Six quantum particles joined as a tree with five leaves: bounds from springs

Six distinguishable particles of mass 1, except that number 6 has mass 10, move in the three-dimensional continuum at zero total momentum. They are bonded along 16, 26, 36, 46, 56, and H = Σpᵢ²/2mᵢ + Σ_bonds v(r), with ħ = 1. Bound the ground-state energy E for v = −1/r and v = r^(3/2).

Bounds are rounded outwards (lower ones down, upper ones up), and the constants in their formulas in the safe direction. Percentages come from the printed numbers.

If the kinetic energy is at least Σap², with each p conjugate to its bond, then E is at least the sum of the lowest levels e(a) of ap² + v. The naive split divides each particle's 1/2m equally among its bonds. Any springs kr²/2 on the bonds give a split that wastes nothing: if their ground state has ⟨r²⟩ = (3/2)D on a bond, then a = kD²/2 and p = Σₗ⟨rₗ·r⟩pₗ/⟨r²⟩ (optimized Hall–Post). In the tables D, a and e are rounded down in turn, and sums count each bond of a row. For k = 1 the normal modes' z = ω² solve (z − 1)⁴(2z − 3) = 0, and are 1, 1, 1, 1, 1.50, so Σω = ΣD ≈ 5.225.
bonds | naive a | D | a
16, 26, 36, 46, 56 | 1/2 + 1/100 = 51/100 | 1.0449489 | 0.5459591

For v = −1/r, scaling gives e(a) = −0.25/a. The best springs obey k ∝ 1/D^(3/2), solved by iteration (0.05 s) and rounded.
bond | naive e | e at k = 1 | tuned k | D | a | e
16 (×5) | −0.4902 | −0.457910 | 1 | 1.044948 | 0.545958 | −0.457911
Summing over bonds gives E ≥ −2.4510 (naive), −2.289550 (k = 1) and −2.289555 (tuned k). Parabolas α + 0.0674 kr²/2 that touch v lie above it, so envelope theory gives Σα + (3/2)Σω ≤ −3.0522 + 7.8372 × √0.0674, and E ≤ −1.0175. A Gaussian with variances sD has ⟨H⟩ ≤ 1.9593/s − 3.9026/√s, so E ≤ −1.9433 at s = 1.01. Write it as exp(−ρ²/4s). Any function of this hyperradius ρ sees at most −0.52248∇² − 14.343/ρ in 15 dimensions, the operator that reproduces those terms, so E ≤ −2.0088. On a tree, a product of two-body ground states has no cross terms, so E ≤ 5 e(11/20) ≤ −2.2727. A sum of 50 Gaussians reaches −2.2801 (9.6 s).
Thus −2.289550 ≤ E ≤ −2.2801. Relative to the best upper bound, the three splits fall short by 7.5%, 0.41% and 0.41%, and the envelope misses by 55%. As all bonds are alike, tuning the springs gains nothing.

For v = r^(3/2), scaling gives e(a) ≥ 2.70809 a^(3/7). The best springs obey k ∝ 1/D^(1/4), solved by iteration (0.04 s) and rounded.
bond | naive e | e at k = 1 | tuned k | D | a | e
16 (×5) | 2.029 | 2.089379 | 1 | 1.0449489 | 0.5459591 | 2.089379
Summing over bonds gives E ≥ 10.145 (naive), 10.446895 (k = 1) and 10.446895 (tuned k). Parabolas α + 1.4 kr²/2 that touch v lie above it, so envelope theory gives Σα + (3/2)Σω ≤ 1.538 + 7.838 × √1.4, and E ≤ 10.813. A Gaussian with variances sD has ⟨H⟩ ≤ 1.95928/s + 11.1110 s^(3/4), so E ≤ 10.455402 at s = 0.437. Functions of its hyperradius see at most −0.522475∇² + 1.47588 ρ^(3/2) in 15 dimensions, so E ≤ 10.453130. On a tree, a product of two-body ground states has no cross terms, so E ≤ 5 e(11/20) ≤ 10.480007, as e(1) ≤ 2.7081. A sum of 50 Gaussians reaches 10.446969 (1.9 s).
Thus 10.446895 ≤ E ≤ 10.446969. Relative to the best upper bound, the three splits fall short by 2.9%, 0.00071% and 0.00071%, and the envelope misses by 3.5%. As all bonds are alike, tuning the springs gains nothing.